Charge transfer with three strictly correlated electrons on 5 sites of a square lattice

A finite lattice model has three electrons, at most one per site. The sites are A (0,0), B (1,0), C (2,1), D (0,2), E (1,3):

  A B
      C
  D
    E

The Coulomb pair energy 120/r is rounded to w = 120, 85, 60, 54, 40, 38 at squared distances r² = 1, 2, 4, 5, 9, 10. For 0 ≤ x ≤ 1 the mean occupations are ρ = A 1 − x, B 0.4, C x, D 0.8, E 0.8. A plan is a mixture of configurations (lists of occupied sites) with these means, and V(x) is the least mean repulsion of any plan.

The pair energies are
    B  C  D  E
A 120 54 60 38
B     85 54 40
C        54 54
D           85

Lower bounds. For a potential u on the sites, let c be the least of repulsion minus summed u over the 10 configurations. Averaging over a plan gives V(x) ≥ c + Σ u_i ρ_i(x), a line of slope u_C − u_A. Each u below is optimal at the stated x, and a configuration that attains c is in brackets.
1. At x = 0, u = (70, 66, 0, 51, 15) has c = 234 − 187 = 47 (ABD) and Σuρ = 149.2 − 70x, so V ≥ 196.2 − 70x.
2. At x = 1, u = (0, 33, 47, 47, 33) has c = 146 − 80 = 66 (ACE) and Σuρ = 77.2 + 47x, so V ≥ 143.2 + 47x.
3. Lines 1 and 2 cross at x ≈ 0.45, where u = (4, 0, 14, 51, 29) has c = 168 − 69 = 99 (ACD) and Σuρ = 68 + 10x, so V ≥ 167 + 10x.
4. Lines 1 and 3 cross at x ≈ 0.37, where u = (56, 52, 0, 37, 15) has c = 198 − 123 = 75 (ABE) and Σuρ = 118.4 − 56x, so V ≥ 193.4 − 56x.
5. Lines 2 and 3 cross at x ≈ 0.64, where u = (0, 25, 39, 47, 25) has c = 168 − 86 = 82 (ACD) and Σuρ = 67.6 + 39x, so V ≥ 149.6 + 39x.

Upper bounds. At both ends, and wherever the highest line changes, a plan attains it:
x = 0: 0.6 ADE + 0.2 ABD + 0.2 ABE costs 0.6·183 + 0.2·234 + 0.2·198 = 196.2.
Lines 1 and 4, x = 2.8/14 = 0.2: 0.4 ADE + 0.2 ABE + 0.2 ACD + 0.2 BDE costs 0.4·183 + 0.2·198 + 0.2·168 + 0.2·179 = 182.2.
Lines 4 and 3, x = 26.4/66 = 0.4: 0.4 BDE + 0.2 ACD + 0.2 ACE + 0.2 ADE costs 0.4·179 + 0.2·168 + 0.2·146 + 0.2·183 = 171.
Lines 3 and 5, x = 17.4/29 = 0.6: 0.4 BDE + 0.2 ACD + 0.2 ACE + 0.2 CDE costs 0.4·179 + 0.2·168 + 0.2·146 + 0.2·193 = 173.
Lines 5 and 2, x = 6.4/8 = 0.8: 0.4 CDE + 0.2 ACE + 0.2 BCD + 0.2 BDE costs 0.4·193 + 0.2·146 + 0.2·193 + 0.2·179 = 180.8.
x = 1: 0.6 CDE + 0.2 BCD + 0.2 BCE costs 0.6·193 + 0.2·193 + 0.2·179 = 190.2.
Mixing neighbouring plans attains it in between, so V is exact throughout. Its greatest sag below its end-to-end chord is 22.8, and relative to that the largest gap was 31% with 2 lines, 10% with 3 and 5.5% with 4.

At a kink two potentials are optimal, so their difference stops a combination of counts n from fluctuating:
x | slope | in every optimal plan
0.2 | −70 → −56 | n(CE) = 1
0.4 | −56 → 10 | n(AB) = 1
0.6 | 10 → 39 | n(BC) = 1
0.8 | 39 → 47 | n(AD) = 1
For any bias b between −56 and 10, V(x) − bx is least at x = 0.4.